Positive kernels for the spin-½ chain with Ising couplings (1/r)(1/2)^(r − 1), a transverse field and short-range Ising bonds

Each site n ∈ ℤ has a spin Sₙ of length ½ (ħ = 1), and

H = Σₙ Σᵣ J(r) SˣₙSˣₙ₊ᵣ + Σₙ [−0.75 Sᶻₙ − 0.5 SˣₙSˣₙ₊₁],

with J(r) = (1/r)(1/2)^(r − 1) for every r ≥ 1. Bound the ground-state energy per site, e, with no cut-off on the range.

Bounds are rounded outwards (lower ones down, upper ones up), and each term of a lower bound, such as the self-energy, is rounded down. Gaps and percentages come from the printed numbers.

For a block of ℓ adjacent spins with total spin T, let Q(ℓ) = (Tˣ)² ≥ 0. Summed over positions, it holds each pair at distance r < ℓ with weight 2(ℓ − r), and each (Sˣₙ)² with weight ℓ. Since J = 1, 1/4, 1/12, 1/32, 1/80, 1/192, … is convex, the numbers a(ℓ) = [J(ℓ − 1) − 2J(ℓ) + J(ℓ + 1)]/2 are positive: a(4) = 1/60, a(5) = 11/1920, a(6) ≈ 0.00216, a(7) ≈ 0.000860, …. Per site, the sum of a(ℓ)Q(ℓ) over ℓ ≥ 4 is ½G(0) (Sˣₙ)² + Σᵣ G(r) SˣₙSˣₙ₊ᵣ, where G equals J for r ≥ 3 and continues inwards along a straight line, G(2) = 13/96, G(1) = 3/16 and G(0) = 23/96. G is called a positive kernel because this operator is nonnegative. Odd blocks have half-integer spin and Q ≥ 1/4, so it is even at least (1/4)[a(5) + a(7) + …] ≥ 0.0016.

Taking that operator out of H leaves J − G = 13/16 at r = 1 and 11/96 at r = 2, the short-range terms, and the self-energy −(23/192) (Sˣₙ)² = −23/768. Apart from that constant, this is the sum of the translates of

K = (5/32) (Sˣ₁Sˣ₂ + Sˣ₂Sˣ₃) + (11/96) Sˣ₁Sˣ₃ − (1/4) (Sᶻ₁ + Sᶻ₂ + Sᶻ₃),

and so at least K's lowest level per site. The sectors of K begin at −0.3818 for even parity of the number of steps down from all spins up and −0.168 for odd. So e ≥ −0.3818 − 0.03 + 0.0016 = −0.4102.

A matrix-product state of bond dimension 16, with blocks of over 49 spins bounded piecewise by Cauchy–Schwarz, gives e ≤ −0.38560. It has ⟨Q(4)⟩ = 0.76, ⟨Q(5)⟩ = 0.92, ⟨Q(6)⟩ = 1.08, ⟨Q(7)⟩ = 1.25 and ⟨Q(12)⟩ = 2.06. Its Σ a(ℓ)[⟨Q(ℓ)⟩ − min Q(ℓ)] over 4 ≤ ℓ ≤ 49 is 0.0206, which is 84% of the gap from −0.38560 down to −0.4102.

Using only blocks with ℓ ≥ 6 gives G(0), …, G(4) ≈ 0.0490, 0.0417, 0.0344, 0.0271, 0.01979, so J − G ≈ 0.9583, 0.2156, 0.0562, 0.0115. Sharing each remaining term unevenly among its copies on five spins gives

K = 0.045 Sˣ₁Sˣ₂ + 0.18415 Sˣ₂Sˣ₃ + 0.18415 Sˣ₃Sˣ₄ + 0.045 Sˣ₄Sˣ₅ + 0.08 Sˣ₁Sˣ₃ + 0.0556 Sˣ₂Sˣ₄ + 0.08 Sˣ₃Sˣ₅ + 0.0281 Sˣ₁Sˣ₄ + 0.0281 Sˣ₂Sˣ₅ + 0.0115 Sˣ₁Sˣ₅ − 0.005 Sᶻ₁ − 0.105 Sᶻ₂ − 0.53 Sᶻ₃ − 0.105 Sᶻ₄ − 0.005 Sᶻ₅.

The sectors of K begin at −0.38445 for even parity and −0.380 for odd. So e ≥ −0.3845 − 0.0062 (self-energy) + 0.0002 (odd blocks) − 0.0001 (rounding of the couplings) = −0.3906.

Below, couplings that fit in a cluster are bounded by minimizing over density matrices with equal left and right marginals. The longer ones are each set to their least value, −0.25 J(r), or absorbed in a kernel that equals J at those distances. It is the straight line, or an optimized one that may hold any squares of weighted sums of 25 adjacent spins and reweight the odd blocks. A gap is the distance to −0.38560 as a fraction of |e| ≈ 0.38560.

spins | ΣJ beyond the cluster | bond by bond | gap | straight line | gap | optimized | gap | its time
3 | 0.14 | −0.428 | 11% | −0.410 | 6.3% | −0.405 | 5.0% | 0.1 s
4 | 0.053 | −0.403 | 4.5% | −0.3953 | 2.5% | −0.3938 | 2.1% | 0.1 s
5 | 0.022 | −0.3925 | 1.8% | −0.3903 | 1.2% | −0.3891 | 0.91% | 0.1 s
6 | 0.0092 | −0.3885 | 0.75% | −0.3877 | 0.54% | −0.3871 | 0.39% | 0.2 s
7 | 0.0040 | −0.3869 | 0.34% | −0.3867 | 0.29% | −0.38625 | 0.17% | 0.9 s

Altogether −0.38625 ≤ e ≤ −0.38560. The lower bound comes from the table's optimized entry for seven spins, by a separate certificate that is not printed. On seven spins the optimized kernel leaves a gap of 0.00065, 2.0 times smaller than the 0.00130 from bounding far bonds one by one. The kernels there, and the uncertified means of SˣₙSˣₙ₊ᵣ, are:

r | J | straight-line G | optimized G | mean with the optimized G | in the trial state
0 | – | 0.0110 | 0.0049 | – | –
1 | 1.0 | 0.0098 | 0.0032 | −0.033 | −0.033
2 | 0.25 | 0.0085 | 0.0018 | −0.011 | −0.011
3 | 0.083 | 0.0073 | 0.0011 | 0.00003 | −0.00002
4 | 0.031 | 0.0060 | 0.0010 | 0.00003 | 0.0001
5 | 0.013 | 0.0047 | 0.0014 | −0.011 | −0.0001
6 | 0.0052 | 0.0035 | 0.0021 | −0.033 | −0.0001